A particle in a polyomino of 22 squares

· A B C D · · ·
E F G H I J · ·
K L M N O P Q R
S · · · T U V ·

A to V are unit squares. Bound the lowest eigenvalue λ of the continuum −∇² in the lettered region, with ψ = 0 on its walls. How is the kinetic energy shared between the directions?

Bounds, including the ranges in percent, are rounded outwards (lower ones down, upper ones up). Gaps and those ranges come from the printed bounds.

Enlarging the region lowers λ, so the enclosing 8×4 box gives λ ≥ π²(1/64 + 1/16) ≥ 0.7710. Rounding it into a disc of the same area 22 also lowers it (Faber–Krahn), so λ ≥ 2.4048²π/22 ≥ 0.8258. Along a wall-to-wall chord of length ℓ, the kinetic energy is at least π²/ℓ² per unit probability. Summed over the axis-parallel chords through a point, 1/ℓ² is 1/64 + 1/16 = 5/64 in O; 1/36 + 1/16 = 13/144 in I; 1/16 + 1/16 = 1/8 in D; 1/64 + 1/9 = 73/576 in K, L, M, N and P; 1/36 + 1/9 = 5/36 in E, F, G, H and J; 1/16 + 1/9 = 25/144 in A, B, C and T; and no less in Q, R, S, U and V. So λ ≥ 5π²/64 ≥ 0.7710.

The inscribed 4×3 rectangle ABCDFGHILMNO gives λ ≤ 25π²/144 ≤ 1.714. A better trial state mixes the normalized ground states of four rectangles, each extended by zero: u₁ on ABCDFGHILMNO (4×3, level 1.714), u₂ on EFGHIJKLMNOP (6×2, level 2.742), u₃ on IJOPTU (2×3, level 3.565) and u₄ on OPQTUV (3×2, level 3.565). Where they overlap, (∫uᵢuⱼ, ∫∇uᵢ·∇uⱼ) is (0.758, 1.04) for u₁u₂; (0.0757, −0.283) for u₁u₃; (0.0135, −0.112) for u₁u₄; (0.290, 0.398) for u₂u₃; (0.0827, −0.249) for u₂u₄; (0.656, 1.44) for u₃u₄. These are rounded to the safe side, and ψ = 10u₁ + 2u₂ + 2u₃ + u₄ has ∫ψ² ≥ 147.8928 and ∫|∇ψ|² ≤ 236.181, so λ ≤ 1.597.

Hersch's method gives each shared edge its own number p, and adds p∫ψ² over that edge to the energy on one side and −p∫ψ² on the other, which changes nothing in total. Each square then separates into intervals with these Robin coefficients at their ends (∞ at walls), and λ is at least the lowest square's level. The table gives each interval's two coefficients and its ground state, with rounded constants and coordinates measured within the square, and adds up the exact levels, each rounded down.

square | x ends: ground state | y ends: ground state | level ≥
A | (∞, −0.57): sin(1.09x) | (−0.93, ∞): sin(0.455(1−y)) | 1.184 + 0.207 = 1.391
B | (0.57, −0.1): cos(0.597x − 0.76) | (−0.63, ∞): sin(1.02(1−y)) | 0.355 + 1.031 = 1.386
C | (0.1, 0.35): cos(0.648x − 0.15) | (−0.66, ∞): sin(0.976(1−y)) | 0.420 + 0.953 = 1.373
D | (−0.35, ∞): sin(1.31(1−x)) | (−1.11, ∞): sinh(0.581(1−y)) | 1.715 − 0.338 = 1.377
E | (∞, −1.55): sinh(1.36x) | (0.42, ∞): sin(1.80(1−y)) | −1.843 + 3.240 = 1.397
F | (1.55, −0.52): sin(0.408x + 0.26) | (0.47, 0.93): cos(1.10y − 0.40) | 0.166 + 1.217 = 1.383
G | (0.52, −0.14): cos(0.522x − 0.78) | (0.58, 0.63): cos(1.05y − 0.51) | 0.272 + 1.096 = 1.368
H | (0.14, 0.25): cos(0.612x − 0.22) | (0.44, 0.66): cos(0.999y − 0.41) | 0.374 + 0.997 = 1.371
I | (−0.25, 1.05): sin(0.649(1−x) + 0.55) | (0.12, 1.11): cos(0.973y − 0.12) | 0.421 + 0.947 = 1.368
J | (−1.05, ∞): sinh(0.389(1−x)) | (−0.43, ∞): sin(1.24(1−y)) | −0.152 + 1.527 = 1.375
K | (∞, −0.75): sin(0.845x) | (2.93, −0.42): sin(0.826y + 0.27) | 0.713 + 0.681 = 1.394
L | (0.75, −0.46): sinh(0.224x + 0.31) | (∞, −0.47): sin(1.20y) | −0.051 + 1.431 = 1.380
M | (0.46, −0.15): cos(0.467x − 0.78) | (∞, −0.58): sin(1.08y) | 0.218 + 1.159 = 1.377
N | (0.15, −0.24): cosh(0.360x + 0.44) | (∞, −0.44): sin(1.23y) | −0.130 + 1.503 = 1.373
O | (0.24, 0.39): cos(0.771x − 0.30) | (1.45, −0.12): sin(0.887y + 0.55) | 0.593 + 0.787 = 1.380
P | (−0.39, 1.56): sin(0.633(1−x) + 0.39) | (0.64, 0.43): cos(0.987y − 0.58) | 0.400 + 0.973 = 1.373
Q | (−1.56, 2.93): sinh(1.51(1−x) + 0.57) | (0.68, ∞): sin(1.91(1−y)) | −2.288 + 3.657 = 1.369
R | (−2.93, ∞): sinh(2.91(1−x)) | (∞, ∞): sin(πy) | −8.485 + 9.869 = 1.384
S | (∞, ∞): sin(πx) | (∞, −2.93): sinh(2.91y) | 9.869 − 8.485 = 1.384
T | (∞, 0.21): sin(1.69x) | (∞, −1.45): sinh(1.22y) | 2.870 − 1.478 = 1.392
U | (−0.21, 0.83): cos(0.606x + 0.33) | (∞, −0.64): sin(1.00y) | 0.367 + 1.005 = 1.372
V | (−0.83, ∞): sin(0.702(1−x)) | (∞, −0.68): sin(0.949y) | 0.492 + 0.900 = 1.392

Hence λ ≥ 1.368, set by G and I. Subdividing tightens this. Each row below uses the optimal p on its grid for the lower bound, and Rayleigh–Ritz with piecewise biquadratic functions for the upper one. Graded parts grow as 1:3:5:… from both ends.

parts per side | numbers p | functions | lower | upper | gap/upper | time
1 | 31 | 63 | 1.375 | 1.470 | 6.5% | 9 ms
2 equal | 150 | 301 | 1.417 | 1.462 | 3.1% | 20 ms
4 equal | 652 | 1305 | 1.438 | 1.458 | 1.4% | 60 ms
8 equal | 2712 | 5425 | 1.4484 | 1.4567 | 0.57% | 0.2 s
8 graded | 2712 | 5425 | 1.4513 | 1.4561 | 0.33% | 0.2 s
16 graded | 11056 | 22113 | 1.4545 | 1.4559 | 0.096% | 1.6 s

The certificate's 1.368 closes 86% of the gap between Faber–Krahn's 0.8258 and the upper bound 1.4559.

Let T be the ground state's kinetic energy along the x axis. Multiplying that term by t is the same as dividing lengths along the axis by √t, and the new level is at most 1.4559 + (t − 1)T.

t | lower | upper | hence
0.25 | 1.1151 | 1.1173 | T ≤ 0.455
0.64 | 1.3102 | 1.3123 | T ≤ 0.405
0.81 | 1.3796 | 1.3818 | T ≤ 0.402
1.21 | 1.5325 | 1.5350 | T ≥ 0.364
1.44 | 1.6164 | 1.6191 | T ≥ 0.364
4 | 2.4621 | 2.4667 | T ≥ 0.335

With 1.4545 ≤ λ ≤ 1.4559, T is 25% to 28% of λ along x (the best trial state has 26.3%).